Bose–Hubbard model on the square tube at fixed chemical potential: moment bootstrap

Each site of the infinite square tube (four legs, joined by a ring of rungs at every step) holds any number of bosons, n = b†b. A site has 2 leg bonds and 2 rung bonds.
H = −Σ_leg (b_i†b_j + h.c.) − ¼ Σ_rung (b_i†b_j + h.c.) + 4 Σ n_i(n_i − 1) − 11 Σ n_i.
Bound e, the lowest energy per site over all particle numbers.

Bounds and proved ranges are rounded outwards (lower ends down, upper ends up). Gaps come from the rounded bounds.

For a first lower bound, dropping (b_i − b_j)†(b_i − b_j) ≥ 0 from every bond leaves 4n(n − 1) − (27/2)n on each site. For n = 0, 1, 2, … this convex function starts 0, −27/2, −19, −33/2, −6, so e ≥ −19.

Trial states give the upper bounds −15.764 from a mean-field product with ⟨n⟩ = 2.06 and |⟨b⟩| = 1.22; −15.880 from a product of clusters of 3 sites; −15.823, −15.878, −15.951 and −15.966 from matrix-product states of bond dimension 2, 4, 8 and 12.

The bootstrap works with the moments of a large periodic lattice's ground state, which stays a ground state when averaged over the space group, complex conjugation and the global phase. Let 1 be a neighbour of site 0 across a leg bond and 2 be a neighbour across a rung bond, and average over the choices. Then
e = −11⟨n⟩ + 4⟨b†²b²⟩ − 2⟨b₀†b₁⟩ − ½⟨b₀†b₂⟩.
Minimizing this under constraints that the ground state obeys gives a lower bound. For any operators O, the matrix ⟨O†O′⟩ is positive (positivity), and ⟨[H, O]⟩ = 0 (stationarity). As no O can lower the energy, the matrix G(O, O′) = ½⟨O†[H, O′] + O′†[H, O]⟩ is positive too (stability). For example,
G(b, b) = 11⟨n⟩ − 8⟨b†²b²⟩ + 2⟨b₀†b₁⟩ + ½⟨b₀†b₂⟩
G(b†, b†) = −11 + 5⟨n⟩ + 8⟨b†²b²⟩ − 2⟨b₀†b₁⟩ − ½⟨b₀†b₂⟩
G(n, n) = 2⟨b₀†b₁⟩ + ½⟨b₀†b₂⟩
G(b², b²) = 14⟨b†²b²⟩ − 16⟨b†³b³⟩ + 4⟨b₀†²b₀b₁⟩ + ⟨b₀†²b₀b₂⟩
G(b†b², b†b²) = 3⟨b†²b²⟩ − 13⟨b†³b³⟩ − 8⟨b†⁴b⁴⟩ + 4⟨b₀†²b₀b₁⟩ + ⟨b₀†²b₀b₂⟩ + 2⟨b₀†³b₀²b₁⟩ + ½⟨b₀†³b₀²b₂⟩
G(b†², b†²) = −28 + 40⟨n⟩ + 82⟨b†²b²⟩ + 16⟨b†³b³⟩ − 8⟨b₀†b₁⟩ − 2⟨b₀†b₂⟩ − 4⟨b₀†²b₀b₁⟩ − ⟨b₀†²b₀b₂⟩
G(b, b†b²) = 3⟨b†²b²⟩ − 8⟨b†³b³⟩ + 2⟨b₀†²b₀b₁⟩ + ½⟨b₀†²b₀b₂⟩

The first rung is positivity for the operators 1, b₀², b₀³, and b, b† and n on site 0 and its 4 neighbours. Later rungs add stationarity and stability, which grow with the moments in use, and these groups of operators with their adjoints (not counting any that the first rung has):
hops (8 operators): b_i†b_j, n_j on bonds at site 0
far (46 operators): b within four steps
two-step (26 operators): b_i†b_k for two-step paths that contain site 0
cubics (42 operators): b_i, n_i b_i, n_i b_j, b_i†b_j² on the hops' bonds
pairs (17 operators): b_i², b_i b_j there
quartics (25 operators): b_i†²b_i², b_i†²b_i b_j, n_i n_j there
integers: ⟨O†(n₀ − m)(n₀ − m − 1)O′⟩ is positive, for m = 0…3 and O of degree 2 or less
Each dual certificate is checked in interval arithmetic. Its residual is controlled by a priori bounds ⟨b†ᵏbᵏ⟩ ≤ 2.7, 4.6, 5.8, 5.1, … for k = 1, 2, …, which follow from G(bᵏ, bᵏ) ≥ 0.

Each row keeps the earlier constraints. Where there was a choice, the first column shows the gap that each candidate would leave, and the best was taken. Gaps to −15.966 are relative to the size of the best trial state's hopping energy, which is 3.81.
gap if added | added | moments | largest matrix | e ≥ | gap | seconds (other candidates excluded)
– | first rung | 13 | 6 | −19.141 | 83% | 0.02
– | stationarity and stability | 21 | 6 | −19.141 | 83% | 0.03
hops 18%, far 83%, two-step 48%, cubics 31%, pairs 83%, quartics 52%, integers 80% | hops | 95 | 14 | −16.636 | 18% | 0.06
far 18%, two-step 13%, cubics 13%, pairs 14%, quartics 10%, integers 18% | quartics | 224 | 39 | −16.352 | 10% | 0.2
far 10%, two-step 7.5%, cubics 8.9%, pairs 10%, integers 9.8% | two-step | 450 | 65 | −16.250 | 7.5% | 0.5
far 7.3%, cubics 6.0%, pairs 7.5%, integers 7.4% | cubics | 678 | 65 | −16.196 | 6.0% | 1
far 4.3%, pairs 6.0%, integers 5.9% | far | 1072 | 65 | −16.130 | 4.3% | 4
pairs 4.3%, integers 4.3% | integers | 1092 | 65 | −16.129 | 4.3% | 4
– | pairs | 1092 | 65 | −16.129 | 4.3% | 6
The last rung has 134 stationarity equations. Its gap is 13%* without quartics, 12% without stability, 7.3% without cubics, 6.6% without hops, 5.9% without far, 5.9% without two-step, 4.7% without stationarity and still 4.3% without integers or without pairs. An asterisk means that the solver stalled short of the optimum, and the entry is the best that was certified with those constraints or some of them.

Some optimal moments of the first and last rungs follow. They are uncertified, and quantities at an optimum use their unrounded values. Extremizing a moment on the last rung, with the energy held below the best trial state's, proves a range for it. A dash marks a first-rung moment that isn't in e, or a range that wasn't calculated.
moment | first rung | last rung | proved range
⟨n⟩ | 2.19 | 2.07 | 1.95 to 2.19
⟨b†²b²⟩ | 2.60 | 2.61 | 2.23 to 3.02
⟨b₀†b₁⟩ | 2.19 | 1.55 | 1.33 to 1.72
⟨b₀†b₂⟩ | 2.187 | 1.385 | –
⟨n₀n₁⟩ | – | 4.172 | –
⟨b†³b³⟩ | – | 1.474 | –
At the last optimum, G(b, b†b²)² ≤ G(b, b) G(b†b², b†b²) reads 2.32² ≤ 5.70 × 3.76. The bounds leave open whether the density is exactly 2. In all, −16.129 ≤ e ≤ −15.966. Fitted to the last rung's moments, the operator A ≈ b₀ + 0.078n₀b₀ − 0.6 Σ_leg b_j − 0.23 Σ_rung b_j + 0.25n₀ Σ_leg b_j + 0.11n₀ Σ_rung b_j − 0.28 Σ_leg n_j b_j − 0.007 Σ_rung n_j b_j has ⟨A†A⟩ = 0.13 before rounding, against 2.1 for its first term alone, so its square is a nearly tight constraint.

With stationarity, stability, hops, quartics and two-step added, at other chemical potentials:
coefficient of Σ n | e ≥ | trial state's e | ⟨n⟩
−7 | −8.94 | −8.69 | 1.31 to 1.75
−9 | −12.35 | −12.07 | 1.57 to 2.01
−13 | −20.67 | −20.35 | 2.08 to 2.51
−15 | −25.59 | −25.25 | 2.34 to 2.77